A sum of squares for a Heisenberg magnet on a graph of six sites and seven bonds

Site i has spin sᵢ and spin vector Sᵢ (ħ = 1). Enclose the lowest eigenvalue E₀ of
  (a) H = S₁·S₂ + S₂·S₃ + 3S₂·S₄ + 3S₂·S₅ + 2S₂·S₆ + 2S₄·S₆ + 2S₅·S₆, with all spins 1/2
  (b) H = S₁·S₂ + S₂·S₃ + S₂·S₄ + S₂·S₅ + S₂·S₆ + S₄·S₆ + S₅·S₆, with all spins 1/2

Bounds are rounded outwards (lower ones down, upper ones up). Percentages come from the rounded numbers as printed.

(a) The aim is to write the energy as a constant plus squares A†A, whose means cannot be negative. Write [i j] for 4Sᵢ·Sⱼ. For spins ½, [i j]² = 3 − 2[i j] and [i j][j k] + [j k][i j] = 2[i k]. H is unchanged by the site permutations (1 3) and (4 5). Average the ground state over the group that these generate, and write ≃ between operators that then have equal means. Let K = 4H ≃ 2[1 2] + 6[2 4] + 2[2 6] + 4[4 6], and take
  A₁ = 9 + [1 2] + [2 3] + 3[2 4] + 3[2 5] + 3[2 6]
    A₁² = 168 + 16[1 2] + 16[2 3] + 36[2 4] + 36[2 5] + 36[2 6] + 2[1 3] + 6[1 4] + 6[1 5] + 6[1 6] + 6[3 4] + 6[3 5] + 6[3 6] + 18[4 5] + 18[4 6] + 18[5 6] ≃ 168 + 32[1 2] + 72[2 4] + 36[2 6] + 2[1 3] + 24[1 4] + 12[1 6] + 18[4 5] + 36[4 6]
  A₂ = 2[2 3] + 4[3 4] + 2[3 5] + 3[3 6]
    A₂² = 99 − 8[2 3] + 16[2 4] + 8[2 5] + 12[2 6] − 32[3 4] + 16[4 5] + 24[4 6] − 8[3 5] + 12[5 6] − 18[3 6] ≃ 99 − 8[1 2] + 24[2 4] + 12[2 6] − 40[1 4] + 16[4 5] + 36[4 6] − 18[1 6]
Let W = 5A₁² + 3A₂², and compare it with the energy term by term:
operator | coefficient in W | in 72K
[1 2] | 5·32 + 3·(−8) = 136 | 144
[2 4] | 5·72 + 3·24 = 432 | 432
[2 6] | 5·36 + 3·12 = 216 | 144
[4 6] | 5·36 + 3·36 = 288 | 288
[1 3] | 5·2 = 10 | 0
[1 4] | 5·24 + 3·(−40) = 0 | 0
[1 6] | 5·12 + 3·(−18) = 6 | 0
[4 5] | 5·18 + 3·16 = 138 | 0
1 | 5·168 + 3·99 = 1137 | 0
So 72K ≃ W − 1137 + 8[1 2] − 72[2 6] − 10[1 3] − 6[1 6] − 138[4 5]. As ⟨W⟩ ≥ 0 and each bracket is −3 or 1, 4E₀ ≥ (−1137 − 24 − 72 − 10 − 6 − 138)/72 = −1387/72 ≥ −19.2639.

For an upper bound, take the state with
  S₄ + S₅ (spin 1) and S₂ + S₆ (spin 1) coupled to spin 0, with scalar product −2
  S₁ᶻ = S₃ᶻ = 1/2
In a group of sites at its largest spin p, Sᵢ acts as sᵢ/p times the group's spin, and an inner bond gives sᵢsⱼ. A bond between separate factors of the state gives ⟨Sᵢᶻ⟩⟨Sⱼᶻ⟩. This gives ⟨H⟩ = 3·(−1/2) + 3·(−1/2) + 2·(1/4) + 2·(−1/2) + 2·(−1/2) = −9/2 = −4.5.

Hence −4.8160 ≤ E₀ ≤ −4.5, a gap of 7.0% of the trial energy's depth below the spectrum's mean (at 0). Numerically (uncertified) E₀ ≈ −4.6714, so the upper bound has 54% of the slack.

(b) Average as before. Let K = 4H ≃ 2[1 2] + 2[2 4] + [2 6] + 2[4 6], and take
  A₁ = 4 + [4 6] + [5 6]
    A₁² = 22 + 6[4 6] + 6[5 6] + 2[4 5] ≃ 22 + 12[4 6] + 2[4 5]
  A₂ = 5 + [1 2] + [2 3] + [2 4] + [2 5] + [2 6]
    A₂² = 40 + 8[1 2] + 8[2 3] + 8[2 4] + 8[2 5] + 8[2 6] + 2[1 3] + 2[1 4] + 2[1 5] + 2[1 6] + 2[3 4] + 2[3 5] + 2[3 6] + 2[4 5] + 2[4 6] + 2[5 6] ≃ 40 + 16[1 2] + 16[2 4] + 8[2 6] + 2[1 3] + 8[1 4] + 4[1 6] + 2[4 5] + 4[4 6]
  A₃ = [1 3] − [3 4] − [3 5] − [3 6]
    A₃² = 12 − 2[1 3] − 2[1 4] − 2[1 5] − 2[1 6] − 2[3 4] + 2[4 5] + 2[4 6] − 2[3 5] + 2[5 6] − 2[3 6] ≃ 12 − 2[1 3] − 8[1 4] − 4[1 6] + 2[4 5] + 4[4 6]
Let W = 2A₁² + 3A₂² + 3A₃²:
operator | in W | in 24K
[1 2] | 3·16 = 48 | 48
[2 4] | 3·16 = 48 | 48
[2 6] | 3·8 = 24 | 24
[4 6] | 2·12 + 3·4 + 3·4 = 48 | 48
[4 5] | 2·2 + 3·2 + 3·2 = 16 | 0
[1 3] | 3·2 + 3·(−2) = 0 | 0
[1 4] | 3·8 + 3·(−8) = 0 | 0
[1 6] | 3·4 + 3·(−4) = 0 | 0
1 | 2·22 + 3·40 + 3·12 = 200 | 0
So 24K ≃ W − 200 − 16[4 5]. Thus 4E₀ ≥ (−200 − 16)/24 = −9.

For an upper bound, take the state with
  S₁ + S₃ (spin 1) and S₂ coupled to spin 1/2 up, with scalar product −1 and ⟨S₁ᶻ⟩ = ⟨S₃ᶻ⟩ = 1/3, ⟨S₂ᶻ⟩ = −1/6
  S₄ + S₅ (spin 1) and S₆ coupled to spin 1/2 up, with scalar product −1 and ⟨S₄ᶻ⟩ = ⟨S₅ᶻ⟩ = 1/3, ⟨S₆ᶻ⟩ = −1/6
The moments follow from a rule: if spins p and q are coupled to total spin S with Sᶻ = S, the first has the mean z component [S(S+1) + p(p+1) − q(q+1)]/(2S + 2). This gives ⟨H⟩ = −1/2 − 1/2 + (−1/6)·(1/3) + (−1/6)·(1/3) + (−1/6)·(−1/6) − 1/2 − 1/2 = −25/12 ≤ −2.0833.

Hence −2.25 ≤ E₀ ≤ −2.0833, a gap of 8.0% of the trial energy's depth below the spectrum's mean (at 0). Numerically E₀ ≈ −2.2500, so the upper bound has all of the slack.